Lowest level of a polyomino of 16 squares with hard, attractive and free walls

· A · · · ·
· B C D E ·
F G H I J K
L M N O · ·
· P · · · ·

In the union of these 16 unit squares, a particle has the energy ∫|∇ψ|² + ∮αψ², so that ∂ψ/∂n + αψ = 0 on the boundary. Here α = 0 (free, or Neumann) along the left of P; α = −1 along the top of CDE, the bottom of JK and the right of K; and α = ∞ (hard, ψ = 0) on every other wall. Bound the lowest eigenvalue λ, in the continuum, and decide its sign. How does λ respond to a change of one wall?

Bounds are rounded outwards (lower ones down, upper ones up). Gaps come from the printed numbers.

Along a straight run of squares, the energy per unit probability is at least the lowest level of an interval with the same length and end coefficients.

direction | runs | length | α at the ends | level ≥
along x | A | 1 | ∞, ∞ | 9.869
along x | BCDE, LMNO | 4 | ∞, ∞ | 0.616
along x | FGHIJK | 6 | −1, ∞ | −1.000
along x | P | 1 | 0, ∞ | 2.467
along y | ABGMP | 5 | ∞, ∞ | 0.394
along y | CHN, DIO | 3 | −1, ∞ | −0.990
along y | EJ | 2 | −1, −1 | −1.440
along y | FL | 2 | ∞, ∞ | 2.467
along y | K | 1 | −1, ∞ | 0

No square's two runs are cheaper than J's, so slicing gives λ ≥ −2.44.

From above, try a piecewise bilinear ψ with these corner values:

 ·  0  0  ·  ·  ·  ·
 ·  0  0  0  0  0  ·
 0  0  0  0  1  0  0
 0  0  0  0  0  7 19
 0  0  0  0  0  ·  ·
 ·  0  0  ·  ·  ·  ·

Summed over A to P, ∫|∇ψ|² = (0 + 0 + 0 + 4 + 4 + 0 + 0 + 0 + 4 + 172 + 1374 + 0 + 0 + 0 + 0 + 0)/6 = 779/3 and ∫ψ² = (0 + 0 + 0 + 4 + 4 + 0 + 0 + 0 + 4 + 214 + 2172 + 0 + 0 + 0 + 0 + 0)/36 = 1199/18. The integral of ψ² is 953/3 where α = −1. So λ ≤ −1044/1199 ≤ −0.8707.

Hersch's method gives each shared edge its own number p, and adds p∫ψ² over that edge to the energy on one side and −p∫ψ² on the other, which changes nothing in total. Each square then separates into intervals with these Robin coefficients at their ends (α at walls), and λ is at least the lowest square's level. The table gives each interval's two coefficients and its ground state, with rounded constants and coordinates measured within the square, and adds up the exact levels, each rounded down.

square | x ends: ground state | y ends: ground state | level ≥
A | (∞, ∞): sin(πx) | (−3.31, ∞): sinh(3.30(1−y)) | 9.869 − 10.897 = −1.028
B | (∞, −1.97): sinh(1.88x) | (0.74, 3.31): sin(1.57(1−y) + 0.44) | −3.536 + 2.461 = −1.075
C | (1.97, −0.66): sin(0.0826x + 0.042) | (0.73, −1): cosh(1.04y + 0.86) | 0.006 − 1.092 = −1.086
D | (0.66, −0.01): cos(0.725x − 0.74) | (−0.25, −1): cosh(1.27y − 0.20) | 0.525 − 1.608 = −1.083
E | (0.01, ∞): sin(1.58(1−x)) | (−1.63, −1): cosh(1.89(1−y) − 0.59) | 2.487 − 3.575 = −1.088
F | (∞, −2.34): sinh(2.29x) | (1.04, ∞): sin(2.04(1−y)) | −5.257 + 4.169 = −1.088
G | (2.34, −0.97): sinh(0.791x + 0.35) | (0.98, −0.74): sinh(0.671y + 0.84) | −0.626 − 0.451 = −1.077
H | (0.97, −0.74): sinh(0.674x + 0.86) | (0.55, −0.73): cosh(0.786y + 0.87) | −0.455 − 0.618 = −1.073
I | (0.74, −1.6): cosh(1.65x + 0.48) | (2.44, 0.25): sin(1.28y + 0.48) | −2.709 + 1.639 = −1.070
J | (1.6, −0.74): sinh(0.503x + 0.33) | (−1, 1.63): sinh(0.913(1−y) + 0.63) | −0.253 − 0.834 = −1.087
K | (0.74, −1): cosh(1.04x + 0.89) | (−1, ∞): (1−y) | −1.089
L | (∞, −1.3): sinh(0.978x) | (∞, −1.04): sinh(0.348y) | −0.956 − 0.121 = −1.077
M | (1.3, −0.75): sinh(0.600x + 0.50) | (1.97, −0.98): sinh(0.846y + 0.46) | −0.361 − 0.716 = −1.077
N | (0.75, −1.47): cosh(1.52x + 0.54) | (∞, −0.55): sin(1.11y) | −2.307 + 1.234 = −1.073
O | (1.47, ∞): sin(2.17(1−x)) | (∞, −2.44): sinh(2.40y) | 4.695 − 5.761 = −1.066
P | (0, ∞): cos(πx/2) | (∞, −1.97): sinh(1.88y) | 2.467 − 3.536 = −1.069

Hence λ ≥ −1.089, set by K. Subdividing tightens this. Each row below uses the optimal p on its grid for the lower bound, and Rayleigh–Ritz with piecewise biquadratic functions for the upper one. The best trial state's kinetic energy is 3.93. Graded parts grow as 1:3:5:… from both ends.

parts per side | numbers p | functions | lower | upper | gap/kinetic energy | time
1 | 21 | 54 | −1.088 | −0.975 | 2.9% | 9 ms
2 equal | 106 | 238 | −1.049 | −0.988 | 1.6% | 30 ms
4 graded | 468 | 990 | −1.023 | −0.998 | 0.64% | 60 ms
8 graded | 1960 | 4030 | −1.0116 | −1.0021 | 0.24% | 0.2 s
16 graded | 8016 | 16254 | −1.0071 | −1.0033 | 0.097% | 1.1 s

The attraction pulls λ below zero, which the bilinear trial state is the first to prove.

With a single wall changed, the same two methods give these enclosures of λ, for seven of the 16 walls.

wall | α | lower | upper
left of P | 0 → ∞ | −1.009 | −1.003
right of K | −1 → 0 | −0.203 | −0.183
top of CDE | −1 → 0 | −1.003 | −0.997
bottom of JK | −1 → 0 | −0.141 | −0.125
bottom of NO | ∞ → 0 | −1.009 | −1.003
bottom of L | ∞ → 0 | −1.009 | −1.003
top of A | ∞ → 0 | −1.009 | −1.003